A gap from dropping squares of the density: 4 electrons in 4 orbitals of the singlet [CH]N=N

The singlet CH₂N₂ (SMILES [CH]N=N, with its heavy atoms numbered from the left). Bond lengths in Å: C–N2 1.18; N2–N3 1.21. We keep 4 electrons in 4 localized RHF/cc-pVDZ orbitals, and freeze the other 18. Filled in the mean field: 1 = π(C–N2), 2 = π(N2–N3). Empty: 3 = π*(C–N2), 4 = π*(C–N2–N3).
H = Σ h_pq E_pq + ½ Σ (pq|rs) (E_pq E_rs − δ_qr E_ps), where E_pq = a†_p↑ a_q↑ + a†_p↓ a_q↓. It is defined by these rounded integrals, in millihartree, with h_pq = h_qp and (pq|rs) = (qp|rs) = (rs|pq). Any others are small, and are set to zero.
h11 = −1854, h22 = −1762, h33 = −1300, h44 = −1430, h12 = −10, h13 = 243, h14 = 4, h23 = −3, h24 = 106
(11|11) = 561, (11|22) = 368, (11|33) = 511, (11|44) = 472, (22|22) = 549, (22|33) = 343, (22|44) = 457, (33|33) = 527, (33|44) = 455, (44|44) = 522
(12|12) = 7, (13|13) = 139, (14|14) = 15, (23|23) = 6, (24|24) = 120, (34|34) = 18
(11|12) = 1, (11|13) = −78, (11|14) = −1, (11|23) = −1, (11|24) = −93, (22|12) = 2, (22|13) = −84, (22|14) = −2, (22|23) = 3, (22|24) = 72, (22|34) = 1, (33|13) = −7, (33|23) = −2, (33|24) = −78, (33|34) = −1, (44|12) = 1, (44|13) = −69, (44|23) = 1, (44|24) = −44
(12|13) = −2, (12|14) = −8, (12|23) = −4, (12|34) = 6, (13|14) = 3, (13|23) = −2, (13|24) = 18, (13|34) = 1, (14|23) = 5, (14|34) = −5, (23|24) = 2, (23|34) = −6, (24|34) = 1

The aim is a proved window on the lowest singlet level, with a gap that comes from an operator below H whose levels can be written down. The exact low levels and their states were computed first, by diagonalization. No proof relies on them, but they were used to pose the problem, and help to choose where to start, which bounds to try or keep and when to stop. A ket such as |u20d⟩ is the normalized, spin-adapted configuration with those occupations n1, n2, …, where u and d are single electrons that raise and lower the running spin by ½ (Condon–Shortley phases, creators in orbital order). Numbers are shown rounded, so 0.00 need not be exactly zero, and bounds are rounded outwards. Any number whose inputs aren't all shown comes from unrounded values, and a list of the lowest or largest may stop within a tie.

Setting up
E₁ ≤ E₂ ≤ … are the levels of H on the 20 singlet configurations of 4 electrons.
Measure energies from ⟨2200|H|2200⟩ = 2h11 + 2h22 + (11|11) + (22|22) + 4(11|22) − 2(12|12) = −2·1854 − 2·1762 + 561 + 549 + 4·368 − 2·7 = −4664. The mean field of |2200⟩, F_pq = h_pq + Σ_r n_r [(pq|rr) − ½(pr|rq)], has F11 = −564, F22 = −484, F33 = 263 and F44 = 293, with the rest at most 7 in size.
The lowest diagonal energies:
  |2200⟩ at 0
  ⟨u20d|H|u20d⟩ = F44 − F11 − (11|44) + 2(14|14) = 293 + 564 − 472 + 2·15 = 415 (π(C–N2) → π*(C–N2–N3))
  ⟨2ud0|H|2ud0⟩ = F33 − F22 − (22|33) + 2(23|23) = 263 + 484 − 343 + 2·6 = 416 (π(N2–N3) → π*(C–N2))
  |2u0d⟩ at 560, |u2d0⟩ at 594

A trial state for E₁
Let ψ be the normalized lowest state in a trial space of selected configurations, with the mean μ (an upper bound), the residual r = (H − μ)ψ and the variance σ² = |r|². Select |2200⟩. Then μ = 0.0 and σ² = 35100. Adding a configuration f, with residual r and Δ = H_ff − μ, should lower μ by the second-order gain √(Δ²/4 + r²) − Δ/2 ≈ r²/Δ. Each addition cancels its share of σ², but brings new residuals.
Candidates to add:
  |2002⟩ (π(N2–N3)² → π*(C–N2–N3)²): r = 120, Δ = 1037, gain 14, share 41%
  |0220⟩ (π(C–N2)² → π*(C–N2)²): r = 139, Δ = 976, gain 19, share 55%
Add both. Then μ = −32.6 and σ² = 2390. If the first level is E and the second is at least β > μ, then ⟨(H − E)(H − β)⟩ ≥ 0 gives Temple's bound E ≥ μ − σ²/(β − μ), whose last term is the loss.

Dropping every square
For any occupations ν, put ρ_pp = n_p − ν_p and, for p < q, ρ_pq = E_pq + E_qp. With a and b running over these pairs, H = c + Σ u_a ρ_a + W, where W = ½ Σ (a|b) ρ_a ρ_b and u_pq = h_pq + Σ_r [ν_r (pq|rr) − ½(pr|rq)]. Any part of W with a positive definite matrix is a sum of squares and can be dropped, as in Onsager's argument.
Take ν from |2200⟩, so that u_pq = F_pq + ½ Σ_r (ν_r − 1)(pr|rq):
  u11 = −564 + ½(561 + 7 − 139 − 15) = −357
  u22 = −484 + ½(7 + 549 − 6 − 120) = −269
  u33 = 263 + ½(139 + 6 − 527 − 18) = 63
  u44 = 293 + ½(15 + 120 − 18 − 522) = 90.5
  u13 = 1 + ½(−78 − 4 + 7 + 5) = −34
  u24 = 0 + ½(−8 + 72 + 6 + 44) = 57
  u12 = −4.5, u14 = −2, u23 = 1
There W has the mean ½ Σ (pq|pq)⟨ρ_pq²⟩ = 139 + 15 + 6 + 120 = 280, so c = −280. The matrix (a|b) is positive definite, by an exact check, so W ≥ 0. That leaves the one-electron operator 972 + Σ u_pq E_pq. Rotating the orbitals to diagonalize u turns its diagonal into −359.9, −277.6, 65.7 and 99.3. The lowest fillings in this sector:
  2200, one singlet: 972 − 2·359.95 − 2·277.627 = −303.15
  2110, one singlet: −303.15 + 277.6 + 65.74 = 40.2
  2101, one singlet: −303.15 + 277.6 + 99.34 = 73.8
So E₁ ≥ −304 and E₂ ≥ 40. With β = 40, E₁ ≥ −32.6 − 2387/72.6 = −65.5.

Keeping squares within bonds
To keep more, split the orbitals into pieces, and keep back from W some squares within single pieces. Borrow ½ε ρ_pq² for each pair across pieces, with ε the least whole number that makes the rest positive definite given Σ ρ_pp = 0. For such a pair u ρ_pq − ½ε ρ_pq² ≥ −(|u| + ε) m, where m can be n_p + n_q, 2 or 4 − n_p − n_q, and we take these for ν_p + ν_q below, at and above 2. What remains is a sum of independent pieces, whose levels add.
The pieces are (1,3) and (2,4). With nothing kept, ε = 0 and level 2 is β = 30, with three electrons in (1,3) and one electron in (2,4). Each round scans a grid of multiples for each square, and a grid of changes to all of them at once. Each row is the best of one scan.
Changing these multiples of squares, with any others as they were (a negative one is borrowed):
  45(ρ13 + 0.3(ρ33 − ρ11))²: ε = 0, β = 81
  30(ρ24 − 0.5(ρ44 − ρ22))²: ε = 0, β = 76
  25(ρ11 + ρ33)²: ε = 0, β = 55
  25(ρ13 + 0.3(ρ33 − ρ11))² and 25(ρ24 − 0.5(ρ44 − ρ22))²: ε = 0, β = 100
Keep 25(ρ13 + 0.3(ρ33 − ρ11))² and 25(ρ24 − 0.5(ρ44 − ρ22))². Level 2 then has three electrons in (1,3) and one electron in (2,4).
Changing these multiples of squares:
  35(ρ13 + 0.3(ρ33 − ρ11))²: ε = 0, β = 111
  20(ρ24 − 0.5(ρ44 − ρ22))²: ε = 0, β = 93
  −10(ρ11 + ρ33)²: ε = 0, β = 90
  30(ρ13 + 0.3(ρ33 − ρ11))², 30(ρ24 − 0.5(ρ44 − ρ22))² and −25(ρ11 + ρ33)²: ε = 0, β = 87
Keep 35(ρ13 + 0.3(ρ33 − ρ11))². Level 2 then has three electrons in (1,3) and one electron in (2,4). Another round finds nothing worth keeping.
Keeping 35(ρ13 + 0.3(ρ33 − ρ11))² + 25(ρ24 − 0.5(ρ44 − ρ22))², an exact check allows ε = 0. The pairs across pieces take c to −286 and the u_pp to −352.5, −264.5, 63 and 90.5. Each piece's levels, for 0, 1, 2, … electrons:
  (1,3): 718; 391, 831; singlets 64, 565, 961 and triplet 428; 101, 542; 139
  (2,4): 554; 296, 701; singlets 42, 484, 864 and triplet 380; 122, 527; 206
The lowest sums that can be a singlet:
  nothing excited: −286 + 63.6 + 41.9 = −180.5
  three electrons in (1,3) and one electron in (2,4): −286 + 101 + 295.6 = 110.6
  one electron in (1,3) and three electrons in (2,4): −286 + 390.5 + 121.6 = 226.1
So E₁ ≥ −181 and E₂ ≥ 110. With β = 110, E₁ ≥ −32.6 − 2390/143 = −49.4.
Keeping the Coulomb terms was also tried, but no try beats the β = −110 of a diagonal bound without them (computed), so it isn't used. Treating the lowest few configurations exactly was also tried, and gives β = 183 in the best try (computed), but the simpler bounds above are kept.

Improving the trial state for E₁
Candidates to add:
  |2u0d⟩ (π(N2–N3) → π*(C–N2–N3)): r = 0.11·164 = 18, Δ = 593, gain 0.55, share 14%
  |u2d0⟩: r = −0.1357·101.8 + 0.985·1.4 = −12.4, Δ = 627, gain 0.25, share 6%
  |uudd⟩ (π(C–N2) π(N2–N3) → π*(C–N2) π*(C–N2–N3)): r = −0.985·22.5 + 0.136·31 + 0.11·31 = −14.5, Δ = 1072, gain 0.20, share 9%
  |udud⟩: r = −0.985·23 + 0.14·6 + 0.11·6 = −21.2, Δ = 842, gain 0.53, share 19%
  |0202⟩: r = 0.985·15 − 0.136·18 − 0.11·7 = 11.6, Δ = 972, gain 0.14, share 6%
  |0022⟩ (π(C–N2)² π(N2–N3)² → π*(C–N2)² π*(C–N2–N3)²): r = −0.136·120 − 0.11·139 = −31.6, Δ = 2070, gain 0.48, share 42%
Add all but |uudd⟩ and |0202⟩, the best four of these for the window. Then μ = −34.54 and σ² = 433. So E₁ ≥ −34.54 − 433/144.5 = −37.54. Choosing by share gives μ = −34.31, σ² = 584, E₁ ≥ −38.36.

Result
So E₁ lies in [−37.54, −34.54], a window of 3. Diagonalization gives E₁ = −34.942 and E₂ = 364 (computed).
Temple's loss with each β, for the states with σ² = 2390 and 433:
  no squares kept, β = 40: 33 and 5.8
  squares within bonds, β = 110: 17 and 3.0
  the exact E₂, β = 364: 6.0 and 1.1

A second case: 6 electrons in 5 orbitals of the singlet [CH]N=N with its C–H4 bond stretched to 1.35 Å

The singlet CH₂N₂ (SMILES [CH]N=N, with its heavy atoms numbered from the left), with its C–H4 bond stretched from 1.05 to 1.35 Å. Bond lengths in Å: C–N2 1.18. We keep 6 electrons in 5 localized RHF/cc-pVDZ orbitals, and freeze the other 16. Filled in the mean field: 1 = π(C–N2), 2 = σ(C–H4), 3 = sp(C) + p(N2). Empty: 4 = σ*(C–H4), 5 = π*(C–N2).
Now H has these integrals:
h11 = −2699, h22 = −2696, h33 = −2651, h44 = −2026, h55 = −2319, h12 = −5, h15 = −86, h23 = −36, h24 = −350, h25 = 1, h34 = −108, h35 = 4
(11|11) = 563, (11|22) = 369, (11|33) = 434, (11|44) = 321, (11|55) = 510, (22|22) = 551, (22|33) = 419, (22|44) = 546, (22|55) = 416, (33|33) = 517, (33|44) = 399, (33|55) = 465, (44|44) = 611, (44|55) = 385, (55|55) = 528
(12|12) = 12, (13|13) = 20, (14|14) = 8, (15|15) = 139, (23|23) = 50, (24|24) = 140, (25|25) = 23, (34|34) = 29, (35|35) = 35, (45|45) = 22
(11|12) = −1, (11|13) = −3, (11|14) = −1, (11|15) = −79, (11|23) = −45, (11|24) = 82, (11|25) = 1, (11|34) = 11, (11|35) = 4, (11|45) = 2, (22|12) = 3, (22|13) = 1, (22|14) = 2, (22|15) = 59, (22|23) = 50, (22|24) = 27, (22|34) = 15, (22|35) = −2, (22|45) = −1, (33|13) = 2, (33|15) = 35, (33|23) = −1, (33|24) = 92, (33|25) = −1, (33|34) = 41, (33|35) = −3, (33|45) = −1, (44|12) = 3, (44|13) = 2, (44|14) = 2, (44|15) = 80, (44|23) = 72, (44|24) = −26, (44|34) = 12, (44|35) = −3, (44|45) = −1, (55|13) = −2, (55|15) = −5, (55|23) = −12, (55|24) = 101, (55|34) = 32, (55|35) = 1
(12|13) = −1, (12|14) = 8, (12|15) = 2, (12|23) = 1, (12|25) = 11, (12|35) = 8, (12|45) = 11, (13|14) = 4, (13|15) = 5, (13|23) = 2, (13|25) = 8, (13|34) = 1, (13|35) = 13, (13|45) = 8, (14|15) = 3, (14|23) = 1, (14|24) = 1, (14|25) = 11, (14|34) = 1, (14|35) = 8, (14|45) = 12, (15|23) = 37, (15|24) = 26, (15|25) = 2, (15|34) = 19, (15|35) = −2, (15|45) = 1, (23|24) = −17, (23|34) = 17, (23|35) = −2, (23|45) = −1, (24|34) = 37, (24|35) = −1, (25|35) = 14, (25|45) = 20, (34|35) = −1, (34|45) = −1, (35|45) = 18

The aim is a proved window on the lowest singlet level, with a gap that comes from an operator below H whose levels can be written down. Again the exact levels and states were used to pose the problem, and help to choose where to start, which bounds to try or keep and when to stop.

Setting up
E₁ ≤ E₂ ≤ … are the levels of H on the 50 singlet configurations of 6 electrons.
Measure energies from ⟨22200|H|22200⟩ = 2h11 + 2h22 + 2h33 + (11|11) + (22|22) + (33|33) + 4(11|22) + 4(11|33) + 4(22|33) − 2(12|12) − 2(13|13) − 2(23|23) = −2·2699 − 2·2696 − 2·2651 + 563 + 551 + 517 + 4·369 + 4·434 + 4·419 − 2·12 − 2·20 − 2·50 = −9737. The mean field of |22200⟩ has F11 = −562, F22 = −631, F33 = −498, F44 = 329, F55 = 266 and F23 = −76, with the rest at most 5 in size.
The lowest diagonal energies:
  |22200⟩ at 0
  ⟨22u0d|H|22u0d⟩ = F55 − F33 − (33|55) + 2(35|35) = 266 + 498 − 465 + 2·35 = 369
  ⟨22ud0|H|22ud0⟩ = F44 − F33 − (33|44) + 2(34|34) = 329 + 498 − 399 + 2·29 = 486
  |2u20d⟩ at 527

A trial state for E₁
Select |22200⟩. Then μ = 0.0 and σ² = 47900.
Candidates to add:
  |22002⟩: r = 35, Δ = 783, gain 1.6, share 3%
  |2ud20⟩: r = −52, Δ = 1146, gain 2.4, share 6%
  |20220⟩ (σ² → σ*²): r = 140, Δ = 1178, gain 16, share 41%
  |02202⟩ (π² → π*²): r = 139, Δ = 985, gain 19, share 40%
Add |20220⟩ and |02202⟩, the best two of these for μ. Then μ = −35.097 and σ² = 8800.

Dropping every square
Take ν from |22200⟩, so that u_pq = F_pq + ½ Σ_r (ν_r − 1)(pr|rq):
  u11 = −562 + ½(563 + 12 + 20 − 8 − 139) = −338
  u22 = −631 + ½(12 + 551 + 50 − 140 − 23) = −406
  u33 = −498 + ½(20 + 50 + 517 − 29 − 35) = −236.5
  u44 = 329 + ½(8 + 140 + 29 − 611 − 22) = 101
  u55 = 266 + ½(139 + 23 + 35 − 22 − 528) = 89.5
  u15 = −1 + ½(−79 + 11 + 13 − 12 + 5) = −32
  u24 = 0 + ½(8 + 27 + 17 + 26 − 20) = 29
  u12 = −4.5, u13 = 0.5, u14 = 0.5, u23 = −77.5, u25 = 1, u34 = −3, u35 = 1, u45 = −0.5
There W has the mean ½ Σ (pq|pq)⟨ρ_pq²⟩ = 8 + 139 + 140 + 23 + 29 + 35 = 374, so c = −374. The matrix (a|b) is positive definite, by an exact check, so W ≥ 0. That leaves the one-electron operator 1587 + Σ u_pq E_pq. Rotating the orbitals to diagonalize u turns its diagonal into −340.3, −437.5, −206.9, 102.8 and 91.9. The lowest fillings in this sector:
  22200, one singlet: 1587 − 2·340.3 − 2·437.5 − 2·206.9 = −382.4
  22101, one singlet: −382.4 + 206.9 + 91.9 = −83.6
  22110, one singlet: −382.4 + 206.94 + 102.84 = −72.6
So E₁ ≥ −383 and E₂ ≥ −84. With β = −84, which isn't above μ, there's no bound yet.

Keeping squares within bonds
The pieces are (1,5), (2,4) and orbital 3. With nothing kept, ε = 0 and level 2 is β = −144, with three electrons in (1,5) and one electron in orbital 3.
Changing these multiples of squares:
  20(ρ15 + 0.3(ρ55 − ρ11))²: ε = 0, β = −120
  20(ρ24 − 0.2(ρ44 − ρ22))²: ε = 1, β = −121
  25(ρ11 + ρ55)²: ε = 0, β = −133
  −10(ρ22 + ρ44)²: ε = 0, β = −144
  25ρ33²: ε = 1, β = −130
  15(ρ15 + 0.3(ρ55 − ρ11))², 15(ρ24 − 0.2(ρ44 − ρ22))², 10(ρ11 + ρ55)², 10(ρ22 + ρ44)² and 10ρ33²: ε = 2, β = −97
Keep 15(ρ15 + 0.3(ρ55 − ρ11))², 15(ρ24 − 0.2(ρ44 − ρ22))², 10(ρ11 + ρ55)², 10(ρ22 + ρ44)² and 10ρ33². Level 2 then has three electrons in (1,5) and one electron in orbital 3.
Changing these multiples of squares:
  10(ρ15 + 0.3(ρ55 − ρ11))²: ε = 1, β = −92
  10(ρ24 − 0.2(ρ44 − ρ22))²: ε = 1, β = −96
  0(ρ11 + ρ55)²: ε = 1, β = −96
  0(ρ22 + ρ44)²: ε = 2, β = −97
  0ρ33²: ε = 1, β = −96
  20(ρ15 + 0.3(ρ55 − ρ11))², 20(ρ24 − 0.2(ρ44 − ρ22))², −15(ρ11 + ρ55)², −15(ρ22 + ρ44)² and −15ρ33²: ε = 2, β = −132
Keep 10(ρ15 + 0.3(ρ55 − ρ11))². Level 2 then has three electrons in (1,5) and one electron in orbital 3. Another round finds nothing worth keeping.
Keeping 10(ρ15 + 0.3(ρ55 − ρ11))² + 15(ρ24 − 0.2(ρ44 − ρ22))² + 10(ρ11 + ρ55)² + 10(ρ22 + ρ44)² + 10ρ33², an exact check allows ε = 1. The pairs across pieces take c to −393 and the u_pp to −331, −322, −156.5, 99.5 and 88. Each piece's levels, for 0, 1, 2, … electrons:
  (1,5): 706; 351, 779; singlets 17, 465, 874 and triplet 423; 108, 536; 220
  (2,4): 686; 347, 775; singlets 27, 485, 884 and triplet 424; 124, 552; 241
  orbital 3: 353; 166.5; 0
The lowest sums that can be a singlet:
  nothing excited: −393 + 16.6 + 26.7 + 0 = −349.7
  three electrons in (1,5) and one electron in orbital 3: −393 + 108 + 26.7 + 166.5 = −91.8
  three electrons in (2,4) and one electron in orbital 3: −393 + 17 + 124 + 166.5 = −85.5
So E₁ ≥ −350 and E₂ ≥ −92. With β = −92, which isn't above μ, there's no bound yet.

Keeping the Coulomb terms
For a diagonal bound, keep back C = ½κ Σ (pp|qq) ρ_pp ρ_qq − ½η Σ ρ_pp² from W, and borrow ½ε ρ_pq² for each p < q, with ε large enough that the rest is positive definite given Σ ρ_pp = 0. Since ρ_pq is at most m = 2 − |n_p + n_q − 2| in size, H is at least the diagonal B = c + Σ u_pp ρ_pp + C − Σ |u_pq| m − ½ε Σ m². Scan 21 pairs of κ and η. With β for level 2 of B, these rows have the best pair and some others:
  κ = 0 and η = 0: ε = 0, β = −223.5
  κ = 0.5 and η = 0: ε = 69.5, β = −820
  κ = 0.8 and η = 0: ε = 394, β = −5253
  κ = 1 and η = 5: ε = 6302, β = −87959
  κ = 1 and η = 10: ε = 3085.5, β = −42938
  κ = 1 and η = 20: ε = 1477.5, β = −20446
  κ = 1 and η = 40: ε = 673.5, β = −9230
With κ = 0 and η = 0, an exact check allows ε = 0, and B is lowest in this sector for these occupations:
  22200, one singlet: −374 + 0 + 0 − 133 + 0 = −507
  22101, one singlet: −374 + 326 + 0 − 175.5 + 0 = −223.5
  22110, one singlet: −374 + 337.5 + 0 − 181 + 0 = −217.5
So E₁ ≥ −507 and E₂ ≥ −224. With β = −224, which isn't above μ, there's no bound yet.

Giving the squares back to the lowest configurations
On |22200⟩, |22u0d⟩, |22ud0⟩, |u220d⟩, |2u2d0⟩, |2u20d⟩ and |u22d0⟩, B is −507, −223.5, −217.5, −82.5, −78, −32 and −9.5, whereas H_ff is 0, 369, 486, 596, 694, 527 and 586. On the rest, B ≥ 59. Of six such sets of lowest configurations that were tried, this one best combines a wide gap with a small matrix.
Let i and j run over a model space, and on the span of the other configurations let H be at least a diagonal matrix with entries b_f > e. Completing the square in their amplitudes folds them into the effective Hamiltonian M_ij = H_ij − Σ_f H_if H_fj/(b_f − e) (Löwdin's partitioning). As H − e has no more negative eigenvalues than M − e, and M falls as e rises, level k is at least the lesser of e and M's k-th eigenvalue.
Fold into |22200⟩, |22u0d⟩, |22ud0⟩, |u220d⟩, |2u2d0⟩, |2u20d⟩ and |u22d0⟩, with b_f = B_f and e = 50. This e is a round value near the best one, which was found numerically. The largest terms:
  |22020⟩: couplings 29, −1.4, −44, 0, −24, 0, −1.4; H_ff = 1244, b_f − e = 22
  |22002⟩: couplings 35, 5.7, 25, −18, 0, 2.8, 0; H_ff = 783, b_f − e = 10
  |2ud20⟩: couplings −52, 0, 135, 0, −12, 1, 0; H_ff = 1146, b_f − e = 161.5
  |20220⟩: couplings 140, 0, 24, 0, −75, 0, 0; H_ff = 1178, b_f − e = 301
  |ud220⟩: couplings −1.4, 0, 1, 0, −2, −12, 116; H_ff = 1257, b_f − e = 369.5
  |022ud⟩: couplings 4.2, −4, −5, 4, −2, −8, 170; H_ff = 1174, b_f − e = 365
  |02202⟩: couplings 139, −7.1, 0, 103, 0, −2.8, 1.4; H_ff = 985, b_f − e = 292
Then:
  M11 = 0 − 35²/10 − 139²/292 − 140²/301 − … = −327
  M22 = 369 − 140²/732.5 − 54²/151 − 45²/342.5 − … = 304
  M33 = 486 − 135²/161.5 − 44²/22 − 25²/10 − … = 145
  M44 = 596 − 103²/292 − 18²/10 − 140²/732.5 − … = 480
  M15 = 0 + 140·75/301 + 29·24/22 + 27·32/154 + … = 66
M's lower triangle:
  |22200⟩: −326.7
  |22u0d⟩: −15, 304
  |22ud0⟩: −8, −18, 145
  |u220d⟩: 7, 9, 64, 480
  |2u2d0⟩: 66, −3, 68, 31, 594
  |2u20d⟩: −9, 98, −9, 12, 1, 435
  |u22d0⟩: 3, 27, −1, 1, 5, 20, 450
Its lowest eigenvalues are −332, 124, 252, 433 and 475. So E₂ ≥ 50. With β = 50, E₁ ≥ −35.097 − 8800/85.1 = −139.

Improving the trial state for E₁
Candidates to add:
  |22020⟩: r = 0.984·29 − 0.11·50 = 23, Δ = 1279, gain 0.41, share 6%
  |22002⟩: r = 0.984·35 − 0.13·20 = 31.8, Δ = 818, gain 1.2, share 11.5%
  |2ud20⟩: r = −0.984·52.3 + 0.11·27 = −48.5, Δ = 1181, gain 2.0, share 27%
  |2ud02⟩: r = −0.984·19.8 − 0.13·1.4 = −19.7, Δ = 989, gain 0.39, share 4%
  |20202⟩: r = 0.984·23 − 0.114·22 − 0.134·12 = 18.5, Δ = 1290, gain 0.27, share 4%
  |u2dud⟩: r = −0.984·27 + 0.13·3 = −26.2, Δ = 962, gain 0.71, share 8%
  |ud2ud⟩ (π σ → σ* π*): r = −0.984·37 + 0.13·4 + 0.11·4 = −35, Δ = 973, gain 1.3, share 14%
  |00222⟩ (π² σ² → σ*² π*²): r = −0.134·140 − 0.114·139 = −34.6, Δ = 2260, gain 0.53, share 14%
Add all but |2ud02⟩ and |20202⟩, the best six of these for the window. Then μ = −41.3 and σ² = 1480. So E₁ ≥ −41.3 − 1475/91.3 = −57.5. From here, aim for a window of at most 2 on E₁.
The largest |r| are 17 on |20202⟩, 16 on |u220d⟩ and 15 on |0ud22⟩. Totals above each cut:
  above 10: four configurations, gain 0.89, share 64%
  above 5: 12 configurations, gain 1.2, share 94%
  above 2: 18 configurations, gain 1.3, share 99%
This step's goal is to bring the window on E₁ below 1.8. Of the cuts on |r| that were tried (10 and 5), take the highest that meets the goal. Add all above 5, which takes the trial space from nine to 21 configurations. Then μ = −42.56 and σ² = 127. So E₁ ≥ −42.558 − 127.3/92.6 = −43.94.

Result
So E₁ lies in [−43.94, −42.55], a window of 1.39. Diagonalization gives E₁ = −42.657 and E₂ = 284 (computed).
Temple's loss with each β, for the states with σ² = 8800 and 127:
  no squares kept, β = −84: no bound
  squares within bonds, β = −92: no bound
  Coulomb terms, β = −224: no bound
  folding, β = 50: 100 and 1.4
  the exact E₂, β = 284: 28 and 0.39